Onsager's lower bound for W⁴⁰⁺

W⁴⁰⁺ (selenium-like tungsten) has 34 electrons and a fixed nucleus, with H = Σᵢ(−½∇ᵢ² − 74/rᵢ) + W (continuum, nonrelativistic, atomic units), where W sums 1/rᵢⱼ over 561 pairs. Bound its lowest energy E by replacing W with a one-electron potential.

Bounds are rounded outwards (lower ones down, upper ones up). Gaps and percentages come from the printed numbers.

The Hartree–Fock determinant [Ar] 3d¹⁰ 4s² 4p⁴ ³P gives E ≤ −14284. Its repulsion, 2867, is a spherical Hartree energy of 3101 less X = 234 for exchange and self-interaction. Dropping W leaves hydrogenic shells with 2, 8, 18 and 6 electrons, so E ≥ −74²(2/2 + 8/8 + 18/18 + 6/32) ≥ −17455.

Smear each electron into a unit cloud ∝ exp(−|x − xᵢ|²/s²). By Newton's theorem two clouds repel by at most 1/rᵢⱼ, and the 34 clouds minus any screening charge σ have positive Coulomb energy, a square that we drop. If σ is a sum of Gaussians with charges q and radii a,

W ≥ Σᵢu(rᵢ) − D,  u(r) = Σq erf(r/√(a² + s²))/r − 1/(√(2π)s),  D = ΣΣqq′/√(π(a² + a′²)).

The electrons are now independent, so E is at least the sum of the 34 lowest levels of −½∇² − 74/r + u, less D. One Gaussian, with q = 30, a = 0.13 and s = 0.044, makes u = 30 erf(r/√0.018836)/r − 1/(0.044√(2π)) and D = 30²/(0.13√(2π)) ≤ 2761.91. Sturm counts bound the levels from below, per electron: 1s² −2502.77, 2s² −475.79, 2p⁶ −468.27, 3s² −163.43, 3p⁶ −156.53, 3d¹⁰ −140.31, 4s² −87.01, 4p⁴ −84.08, so E ≥ −11946.22 − 2761.91 ≥ −14709.

Mean radii run from 0.020 to 0.43, so let each electron take, at each r, the allowed s that makes u largest. Each row refits the parameters (the first four rows start from the later ones), and its gap is measured from −14284.

Gaussians in σ | total charge | allowed widths | E ≥ | gap | gap/X | seconds
1 | 30 | 0.044 | −14709 | 425 | 1.82 | 0.6
4 | 34 | 0.039 | −14644 | 360 | 1.54 | 0.5
4 | 34 | 0.025, 0.066 | −14554 | 270 | 1.15 | 0.6
4 | 33.94 | 0.022, 0.047, 0.1 | −14532 | 248 | 1.06 | 0.8
1 | 29.1 | all | −14625 | 341 | 1.46 | 0.4
2 | 32.1 | all | −14515 | 231 | 0.987 | 0.6
3 | 33.6 | all | −14506 | 222 | 0.949 | 2
4 | 34 | all | −14504 | 220 | 0.940 | 2

Of the first row's gap, more Gaussians alone remove 15%, free widths alone 20%, and both 48%.

With the single width 0.039, (q, a) = (1, 0.04), (6, 0.061), (17.8, 0.15), (9.2, 0.33) gives D ≤ 2883.42 and, per electron, the lower bounds 1s² −2478.81, 2s² −469.50, 2p⁶ −458.44, 3s² −160.46, 3p⁶ −153.80, 3d¹⁰ −139.22, 4s² −81.41, 4p⁴ −78.44, so E ≥ −11759.76 − 2883.42 ≥ −14644.

The last row's (q, a) = (1.6, 0.019), (5.8, 0.055), (17.4, 0.15), (9.2, 0.35) gives D ≤ 2991.65 (the unrounded sum of self-energies near 53.8, 244, 805, 96.5 and cross terms near 180, 208, 47.4, 713, 170, 474). At a few radii, with one term for each Gaussian and the smeared electron's self-energy last, adding the terms as rounded:

r | best s | u(r) | screened charge 74 − ru
0.01 | 0.014 | 72 + 114 + 130 + 30 − 28 = 318 | 70.8
0.02 | 0.016 | 60 + 110 + 129 + 30 − 25 = 304 | 67.9
0.05 | 0.025 | 31.2 + 87.9 + 124.6 + 29.4 − 16.0 = 257.1 | 61.1
0.1 | 0.040 | 16.0 + 55.8 + 111.0 + 28.7 − 10.0 = 201.5 | 53.9
0.2 | 0.069 | 8.0 + 29.0 + 79.5 + 26.3 − 5.8 = 137.0 | 46.6
0.5 | 0.19 | 3.20 + 11.60 + 34.68 + 17.01 − 2.10 = 64.39 | 41.8
1 | 0.44 | 1.60 + 5.79 + 17.36 + 9.09 − 0.91 = 32.93 | 41.1

Its lowest levels, beside those of the bare nucleus:

subshell | electrons | −74²/2n² | level ≥ | running sum
1s | 2 | −2738 | −2435.98 | −4871.96
2s | 2 | −685 | −462.38 | −5796.72
2p | 6 | −685 | −447.81 | −8483.58
3s | 2 | −304 | −157.04 | −8797.66
3p | 6 | −304 | −150.22 | −9698.98
3d | 10 | −304 | −137.40 | −11072.98
4s | 2 | −171 | −75.12 | −11223.22
4p | 4 | −171 | −72.10 | −11511.62

So E ≥ −11511.62 − 2991.65 ≥ −14504, and the gap of 220 is 1.5% of the upper bound's size and 7.7% of the repulsion. Deleting each Gaussian in turn, without refitting, costs 49, 271, 862 and 97.

Evaluating each step in the determinant splits the gap (uncertified):

source | first row | last row
smearing | 203.0 | 96.7
square: clouds about their spherical mean | 155.0 | 120.3
square: that mean minus σ | 58.4 | 0.3
the rest: orbital relaxation, mesh and rounding | 8.6 | 2.7

The hole energy, u minus the potential of σ, stands in for exchange. Per electron:

orbital | ⟨r⟩ | s there | exchange | hole energy | ratio
1s | 0.020 | 0.016 | −25.9 | −39.6 | 1.5
2s | 0.086 | 0.036 | −10.5 | −18.3 | 1.7
2p | 0.073 | 0.032 | −10.4 | −20.4 | 2.0
3s | 0.22 | 0.075 | −5.10 | −9.21 | 1.8
3p | 0.21 | 0.072 | −4.94 | −9.74 | 2.0
3d | 0.18 | 0.063 | −4.71 | −10.3 | 2.2
4s | 0.43 | 0.16 | −2.05 | −4.51 | 2.2
4p | 0.42 | 0.16 | −1.95 | −4.62 | 2.4

Summed over the determinant's electrons, hole energies overshoot exchange by 27, 76, 93 and 16 in shells n = 1, 2, 3 and 4. The gap is 3.1 times the 4p orbital's binding energy, 70.6, far too coarse for ionization energies.